At which order in the interaction does each density-matrix bound fail? H₂AsSeH, (8e, 8o)

The model geometry is Cs, with these bond lengths in Å: As–Se 2.38; As–H1, As–H2 1.52; Se–H3 1.47. Angles: H1–As–Se 95°, H3–Se–As 92°. Dihedral: H1–As–Se–H3 134°. H is the Coulomb Hamiltonian of 8 electrons in the 8 active orbitals of a ¹A′ CASSCF/cc-pVDZ solution, with 31 inner orbitals (22 a′, 9 a″) kept full. The orbitals listed are the canonical Hartree–Fock orbitals of this H. This finite model is defined by its integrals in double precision, and its lower bounds say nothing about the continuum.

Orbitals (Cs labels; main atomic weights):
1 (a′): mixed; As 4p 31%, Se 4p 24%, H1/H2 1s 23%
2 (a′): σ(Se–H3); Se 4p 30%, H3 1s 26%, As 4p 21%
3 (a″): σ(As–H); H1/H2 1s 54%, As 4p 44%
4 (a′): σ(As–Se); Se 4p 60%, As 4p 38%
5 (a′): σ*(As–Se); As 4p 48%, Se 4p 40%
6 (a″): σ*(As–H); As 4p 51%, H1/H2 1s 45%
7 (a′): σ*(Se–H3); H3 1s 47%, Se 4p 35%
8 (a′): σ*(As–H); H1/H2 1s 46%, As 4p 32%

The determinant Φ with occupations |22220000⟩ lies at −4635.7340 hartree. E is H's lowest singlet eigenvalue, in millihartree (mEh) from there, and −E will be called the correlation energy. Now let F be Φ's Fock operator and H(λ) = F + λ(H − F), with integrals again in double precision. E(λ) is its lowest singlet eigenvalue minus ⟨Φ|H(λ)|Φ⟩. How do the lower bounds on E(λ)/λ² depend on λ?

Energy bounds are rounded outwards (lower ones down, upper ones up). The gaps and percentages that follow come from the printed numbers, and are rounded up where marked ≤.

⟨H⟩ is linear in the one- and two-electron density matrices (the moments), so its minimum under conditions that every state obeys is a lower bound, here certified in interval arithmetic. The minimizing moments are called the optimum. With annihilators a, occupations n = a†a and their total N, ⟨B†B⟩ ≥ 0 for any linear combination B of monomials aa (D), a†a† (Q) or a†a (G). For aaa (T1) or a†aa (T2), the three-electron terms cancel in ⟨B†B + BB†⟩ ≥ 0. The moments are spin-invariant, and obey the sum rules ⟨X(N − 8)⟩ = ⟨XS_z⟩ = 0 for X = 1 or a†a.

The orbital energies are −596, −515, −498, −430, 185, 391, 391, 474 mEh. As λ → 0, E/λ² tends to the MP2 energy. In it, moving electrons i,j → a,b gives −c(x² + y² − xy)/Δ, with the repulsion integrals x = (i,a|j,b) and y = (i,b|j,a), the rise Δ in orbital energies, and c = 1, 2 or 4 orderings of the indices. The largest terms are:
4,4 → 5,5: (4,5|4,5) = 91, so −91²/1230 = −6.7
3,3 → 6,6: (3,6|3,6) = 86, so −86²/1778 = −4.2
1,3 → 6,8: (1,6|3,8) = −43 and (1,8|3,6) = −45, so −4×(43² + 45² − 43×45)/1959 = −4.0
1,2 → 7,7: (1,7|2,7) = 61, so −2×61²/1893 = −3.9
2,3 → 6,8: (2,6|3,8) = 41 and (2,8|3,6) = 42, so −4×(41² + 42² − 41×42)/1878 = −3.7
2,2 → 7,7: (2,7|2,7) = 80, so −80²/1812 = −3.5
3,3 → 8,8: (3,8|3,8) = 71, so −71²/1944 = −2.6
From unrounded integrals, all terms add up to −40.27 (uncertified).

Bounds on E/λ², from above by the numerically exact full-CI state Ψ, with each gap as a share of that correlation energy. Pauli caps each spin orbital at one electron, and – was not solved.
λ | weight of Φ | upper | D+Pauli | DQ | DG | DQG | DQG+T1 | DQG+T1+T2
1/32 | 0.99998 | −40.734 | −57290 (140544%) | −129.8 (219%) | −44.00 (8.0%) | −43.35 (6.4%) | −41.094 (0.88%) | –
1/16 | 0.99990 | −41.204 | −28886 (70005%) | −129.5 (214%) | −44.52 (8.0%) | −43.86 (6.4%) | −41.561 (0.87%) | –
1/8 | 0.9996 | −42.1792 | −14684 (34713%) | −129.2 (206%) | −45.60 (8.1%) | −44.91 (6.5%) | −42.530 (0.83%) | −42.1794 (≤ 0.00048%)
1/4 | 0.9982 | −44.2745 | −7582 (17025%) | −129.2 (192%) | −47.93 (8.3%) | −47.18 (6.6%) | −44.619 (0.78%) | −44.2751 (0.0014%)
1/2 | 0.9912 | −49.1632 | −4020 (8077%) | −131.1 (167%) | −53.39 (8.6%) | −52.47 (6.7%) | −49.523 (0.73%) | −49.1663 (0.0063%)
1 | 0.943 | −63.0896 | −2204 (3393%) | −174.0 (176%) | −68.99 (9.4%) | −67.55 (7.1%) | −63.706 (0.98%) | −63.1185 (0.046%)
2 | 0.271 | −138.052 | −1293 (837%) | −799 (479%) | −151.56 (9.8%) | −147.73 (7.0%) | −140.57 (1.8%) | −138.677 (0.45%)
−1/2 | 0.9958 | −34.1256 | −6107 (17796%) | −162.4 (376%) | −36.76 (7.7%) | −36.28 (6.3%) | −34.556 (1.3%) | −34.1272 (0.0047%)
−1 | 0.987 | −29.6218 | −3379 (11307%) | −416 (1304%) | −31.98 (8.0%) | −31.561 (6.5%) | −30.154 (1.8%) | −29.6289 (0.024%)
seconds at λ = 1 | – | – | 0.2 | 0.3 | 0.5 | 0.6 | 1.3 | 8.2

If a gap in E goes as λᵖ, then doubling λ multiplies the gap in E/λ² by 2ᵖ⁻².
conditions | λ | p
D+Pauli | 1/32 to 1/16 | 2 + log₂(28844.796/57249.266) = 1.0
DQ | 1/32 to 1/16 | 2 + log₂(88.296/89.066) = 2.0
DG | 1/32 to 1/16 | 2 + log₂(3.316/3.266) = 2.0
DQG | 1/32 to 1/16 | 2 + log₂(2.656/2.616) = 2.0
DQG+T1 | 1/32 to 1/16 | 2 + log₂(0.357/0.360) = 2.0
DQG+T1+T2 | 1/2 to 1 | 2 + log₂(0.0289/0.0031) = 5.2
To judge by these couplings: D+Pauli fails already at first order; DQ, DG, DQG and DQG+T1 get the second-order (MP2) term wrong; DQG+T1+T2 has an error that falls much faster than λ².

An eigenvalue is the least value of a condition's mean square over B with coefficients of norm 1. These are uncertified, like the moments below (– if above −10⁻⁵).
λ | 1/8 | 1/4 | 1/2 | 1 | 2 | −1/2 | −1
G at the DQ optimum | −0.0087 | −0.035 | −0.13 | −1.1 | −2.8 | −0.12 | −3.0
T1 at the DQG optimum | −0.00003 | −0.00012 | −0.00062 | −0.0042 | −0.11 | −0.00041 | −0.0014
T2 at the DQG optimum | −0.00004 | −0.00020 | −0.0014 | −0.0098 | −0.15 | −0.00092 | −0.0029

At λ = 1/4, the DQ optimum violates G, for example on orbital 4 [σ(As–Se)]. For B = a†₄↑a₄↓, B†B = (1−n₄↑)n₄↓ = n₄↓ − n₄↑n₄↓ has the mean 0.0001 in Ψ, but −0.0015 in that optimum.

At λ = 1/4, the DQG optimum violates T1, for example on orbitals 4 [σ(As–Se)], 5 [σ*(As–Se)], 6 [σ*(As–H)] and 7 [σ*(Se–H3)]. Take B₁ = a₇↑a₆↑a₄↑ and B₂ = a₆↑a₅↑a₄↑ (braces are anticommutators).
rounded mean of | Ψ | DQG
{B₁†, B₁} = n₄↑n₆↑n₇↑ + (1−n₄↑)(1−n₆↑)(1−n₇↑) = 1 − n₄↑ − n₆↑ − n₇↑ + n₄↑n₆↑ + n₄↑n₇↑ + n₆↑n₇↑ | 0.000471 | 0.000461
{B₂†, B₂} = n₄↑n₅↑n₆↑ + (1−n₄↑)(1−n₅↑)(1−n₆↑) | 0.000022 | 0.000000
{B₁†, B₂} = −[n₄↑n₆↑ − (1−n₄↑)(1−n₆↑)]a†₇↑a₅↑ = (1 − n₄↑ − n₆↑)a†₇↑a₅↑ | −0.000065 | −0.000111
In the last column B₂ has a mean square of about zero, which by Cauchy–Schwarz leaves no room for such a cross term. For B = B₁ + 3B₂, ⟨B†B + BB†⟩ = 0.000461 + 9×0.000000 − 6×0.000111 = −0.000205, against 0.000279 in Ψ.

At λ = 1/4, the DQG optimum violates T2, for example on orbitals 1 [mixed], 4 [σ(As–Se)] and 5 [σ*(As–Se)]. Take B₁ = a†₄↓a₅↑a₁↑ and B₂ = a†₁↓a₅↑a₄↑.
rounded mean of | Ψ | DQG
{B₁†, B₁} = n₁↑(1−n₄↓)n₅↑ + (1−n₁↑)n₄↓(1−n₅↑) = n₄↓ − n₁↑n₄↓ + n₁↑n₅↑ − n₄↓n₅↑ | 0.000766 | 0.000695
{B₂†, B₂} = (1−n₁↓)n₄↑n₅↑ + n₁↓(1−n₄↑)(1−n₅↑) | 0.000034 | 0.000005
{B₁†, B₂} = −[n₅↑ + (1−n₅↑)]a†₁↑a†₁↓a₄↓a₄↑ = −a†₁↑a†₁↓a₄↓a₄↑ | −0.000064 | −0.000141
In the last column the cross term's size exceeds the Cauchy–Schwarz limit √(0.000695×0.000005) = 0.000059. For B = B₁ + 4B₂, ⟨B†B + BB†⟩ = 0.000695 + 16×0.000005 − 8×0.000141 = −0.000353, against 0.000798 in Ψ.

At λ = 2, the DQ optimum violates G, for example on orbitals 3 [σ(As–H)] and 7 [σ*(Se–H3)]. For B = a†₃↑a₇↑, B†B = (1−n₃↑)n₇↑ = n₇↑ − n₃↑n₇↑ has the mean 0.059 in Ψ, but −0.651 in that optimum.

At λ = −1, the DG optimum violates Q, for example on orbitals 3 [σ(As–H)] and 6, 8 [σ*(As–H)]. Take B₁ = a†₈↑a†₈↓, B₂ = a†₆↑a†₆↓ and B₃ = a†₃↑a†₃↓.
rounded mean of | Ψ | DG
B₁†B₁ = (1−n₈↑)(1−n₈↓) = 1 − n₈↑ − n₈↓ + n₈↑n₈↓ | 0.9957 | 0.9965
B₂†B₂ = (1−n₆↑)(1−n₆↓) = 1 − n₆↑ − n₆↓ + n₆↑n₆↓ | 0.9958 | 0.9961
B₃†B₃ = (1−n₃↑)(1−n₃↓) = 1 − n₃↑ − n₃↓ + n₃↑n₃↓ | 0.0022 | 0.0019
B₁†B₂ = a₈↓a₈↑a†₆↑a†₆↓ = a†₆↑a†₆↓a₈↓a₈↑ | 0.0016 | 0.0018
B₁†B₃ = a₈↓a₈↑a†₃↑a†₃↓ = a†₃↑a†₃↓a₈↓a₈↑ | 0.0273 | 0.0300
B₂†B₃ = a₆↓a₆↑a†₃↑a†₃↓ = a†₃↑a†₃↓a₆↓a₆↑ | 0.0360 | 0.0425
For B = B₁ + B₂ − 21B₃, the last column gives ⟨B†B⟩ = 0.9965 + 0.9961 + 441×0.0019 + 2×0.0018 − 42×0.0300 − 42×0.0425 = −0.2109, against 0.3063 in Ψ.

The DQ gap is 19 times the DG gap with repulsion (λ = 1), and 164 times it with attraction (λ = −1).